Temple and Schur bounds for V₆ as a square bipyramid

Sites 1, 2, 3, 4 are V⁴⁺ (s = 1/2); sites 5, 6 are V³⁺ (s = 1). H = Σ J Sᵢ·Sⱼ over 12 bonds (model values, cm⁻¹):
J = 120 on 1–2, 2–3, 3–4
J = 90 on 1–4
J = 40 on 1–5, 1–6, 2–5, 2–6, 3–5, 3–6, 4–5
J = 30 on 4–6
Bound E(S), the lowest energy of total spin S, and find the ground state's spin.

Bounds are rounded outwards (lower ones down, upper ones up), and the squared elements w and the terms of Schur's sum are rounded up. Errors and differences come from the printed numbers.

With S(…) summing spins, H is H₀ = 120 S(1,3)·S(2,4) + 40 S(1,2,3,4)·S(5,6) plus V = −30 S₁·S₄ − 10 S₄·S₆. If S(1,3), S(2,4), S(1,2,3,4) and S(5,6) have spins a, b, c and d, H₀ has Kambe's levels ε = −60 a(a+1) − 60 b(b+1) + 40 c(c+1) − 20 d(d+1) + 20 S(S+1). Piece by piece,
  −30 S₁·S₄ ≥ −30×(1/2)×(1/2) = −7.5
  −10 S₄·S₆ ≥ −10×(1/2)×1 = −5
So V ≥ −7.5 − 5 = −12.5.

By Weyl, a sector's nth level is at least its nth ε − 12.5; ρ is this bound for n = 2. Its first Kambe state has ⟨H⟩ = η ≥ E, where each bond of V adds J × projection factors × the dot product of the groups it joins. V's squared elements w to other states follow from 6j symbols, and only nonzero ones are listed. Temple gives E ≥ η − Σw/(ρ − η) if η < ρ. The Schur complement gives E ≥ L if L < ρ and Σ w/(ε − 12.5 − L) ≤ η − L.

S = 0, 6 multiplets: (a, b, c, d) = (1, 1, 0, 0) at ε = −240, (1, 1, 1, 1) at −200, (1, 1, 2, 2) at −120, (0, 1, 1, 1) at −80, …
  η = −240 − 30×(1/2)×(1/2)×(−2) + 0 = −225, and ρ = −212.5.
  To (1, 1, 1, 1) at −200: w = 10²×1/3 < 33.334
  To (1, 0, 1, 1) at −80: w = 10²×1/6 < 16.667
  To (0, 0, 0, 0) at 0: w = 30²×3/16 = 168.75
  Temple: E ≥ −225 − 218.751/12.5 ≥ −242.51.
  Schur: L = −228.05 works, as 33.334/15.55 + 16.667/135.55 + 168.75/215.55 ≤ 2.1437 + 0.123 + 0.7829 = 3.0496 ≤ 3.05.

S = 1, 13 multiplets: (a, b, c, d) = (1, 1, 0, 1) at ε = −240, (1, 1, 1, 2) at −240, (1, 1, 1, 1) at −160, (0, 1, 1, 2) at −120, …
  η = −240 − 30×(1/2)×(1/2)×(−2) + 0 = −225. The lowest ε is degenerate, so Weyl's E ≥ −252.5 stands.

S = 2, 11 multiplets: (a, b, c, d) = (1, 1, 0, 2) at ε = −240, (1, 1, 1, 2) at −160, (1, 1, 1, 1) at −80, (0, 1, 1, 2) at −40, …
  η = −240 − 30×(1/2)×(1/2)×(−2) + 0 = −225, and ρ = −172.5.
  To (1, 1, 1, 2) at −160: w = 10²×1/4 = 25
  To (1, 1, 1, 1) at −80: w = 10²×1/12 < 8.334
  To (1, 0, 1, 2) at −40: w = 10²×1/8 = 12.5
  To (0, 0, 0, 2) at 0: w = 30²×3/16 = 168.75
  To (1, 0, 1, 1) at 40: w = 10²×1/24 < 4.167
  Temple: E ≥ −225 − 218.751/52.5 ≥ −229.17.
  Schur: L = −226.41 works, as 25/53.91 + 8.334/133.91 + 12.5/173.91 + 168.75/213.91 + 4.167/253.91 ≤ 0.464 + 0.063 + 0.072 + 0.789 + 0.017 = 1.405 ≤ 1.41.

Diagonalization certifies −226.843 ≤ E(0) ≤ −226.842. Errors from that upper end, relative to η − E ≈ −225 + 226.842 = 1.842, with Schur and Ritz keeping the lowest Kambe states exactly:
  Weyl: ≥ −252.5 (1393%)
  Temple: ≥ −242.51 (851%)
  1 state: ≥ −228.05 (66%), ≤ −225 (100%)
  2 states: ≥ −226.919 (4.2%), ≤ −225.92 (50%)
  3 states: ≥ −226.917 (4.1%), ≤ −225.93 (50%)
  5 states: ≥ −226.885 (2.3%), ≤ −226.12 (39%)
Second-order perturbation theory, −225 − 33.334/40 − 16.667/160 − 168.75/240 ≈ −226.64, is too high by 11% of η − E.

For other spins Weyl gives E(3) ≥ −52.5 from (1, 1, 1, 2), E(4) ≥ 267.5 from (1, 1, 2, 2). That leaves S = 0 and 1 open. With every sector diagonalized, E(1) ≤ −232.379 and any other spin has E ≥ −226.843, so 1 is lowest, by at least 5.536 cm⁻¹.